Is there a gap in a chain of 3 species with biased exchange?

Each site of an infinite chain has the states |0⟩, |1⟩, |2⟩, and H = Σhᵢ, where hᵢ acts on 2 consecutive sites as P₁ + P₂, with orthogonal projectors on
P₁: |02⟩ − 2|20⟩
P₂: 2|12⟩ − |21⟩
Bound Δ, the infimum of the positive spectrum over all finite defects and domain walls between zero-energy states.

Lower bounds on the levels εₘ are rounded down.

The moves conserve the counts N(1) and N(2). Up to period 3, the repeating patterns on which no term acts are 0, 1, 2, 01, 001 and 011.

On 3 sites, h₁+h₂ splits the strings on which it acts into connected classes:
002 020 200 (and 3 more with this spectrum): [[1,−2,0], [−2,5,−2], [0,−2,4]]/5, eigenvalues 0, 3/5, 7/5
012 021 201: [[4,−2,0], [−2,2,−2], [0,−2,4]]/5, eigenvalues 0, 4/5, 6/5
102 120 210: [[1,−2,0], [−2,8,−2], [0,−2,1]]/5, eigenvalues 0, 1/5, 9/5

On 4 sites, h₁+h₂+h₃ has these lowest classes:
0102 0120 0210 2010 (and 1 more with this spectrum): [[1,−2,0,0], [−2,8,−2,0], [0,−2,2,−2], [0,0,−2,4]]/5, characteristic polynomial x(x − 1)(25x² − 50x + 8), eigenvalues 0, (5 − √17)/5, 1, (5 + √17)/5
1002 1020 1200 2100 (and 1 more with this spectrum): [[1,−2,0,0], [−2,5,−2,0], [0,−2,8,−2], [0,0,−2,1]]/5, characteristic polynomial x(x − 1)(5x² − 10x + 1), eigenvalues 0, (5 − 2√5)/5, 1, (5 + 2√5)/5
1022 1202 1220 2102 2120 2210: [[1,−2,0,0,0,0], [−2,9,−2,−2,0,0], [0,−2,8,0,−2,0], [0,−2,0,2,−2,0], [0,0,−2,−2,9,−2], [0,0,0,0,−2,1]]/5, characteristic polynomial x(5x² − 10x + 1)(125x³ − 500x² + 525x − 114), eigenvalues 0, (5 − 2√5)/5, 0.293, 1.29, (5 + 2√5)/5, …

Lower bounds. Let εₘ be the least nonzero level of m consecutive terms with open ends. Terms more than 1 apart commute, so their products are ≥ 0, and ‖h‖ ≤ 1. Squaring the block and adding its translates, as Knabe did, then gives Δ ≥ (mεₘ − 1)/(m − 1), which no length below makes positive. A semidefinite program also looks for a γ for which H² − γH splits into positive m-term pieces and positive distant products, so Δ ≥ γ.
m | largest matrix | εₘ ≥ | in the class of | unknowns in the program | γ | seconds
2 | 3 | 1/5 | 102 | 2 | none | 0.01
3 | 6 | 0.1055 | 1002 | 18 | none | 0.02
4 | 10 | 0.0343 | 11002 | 120 | none | 0.06
5 | 20 | 0.0202 | 110002 | – | not run | 0.07
6 | 35 | 0.00752 | 1110002 | – | not run | 0.2
7 | 70 | 0.00460 | 11100002 | – | not run | 0.5

Upper bounds. H maps a finite defect in such patterns only to other shapes and positions of it, and any positive level among these is at least Δ (z is the Bloch phase per step, tried at ±1). A search of hundreds of defects for low levels gave these examples:
- …000 2 000… only hops, in steps of 1. On it 5H = 5 − 2z − 2z⁻¹. At z = 1 this is 1/5.
- …0101 2 0101… and …1010 2 1010… form a closed class, which travels in steps of 2. On it 5H = [[8,−2−2z⁻¹], [−2−2z,2]]. Its rank is 1 at z = 1, with null vector (1, 2), but 2 at z = −1. So a band rises continuously from zero, as about 0.32 times the squared change in wave number.

Hence Δ = 0, and no block of any length could give a positive bound.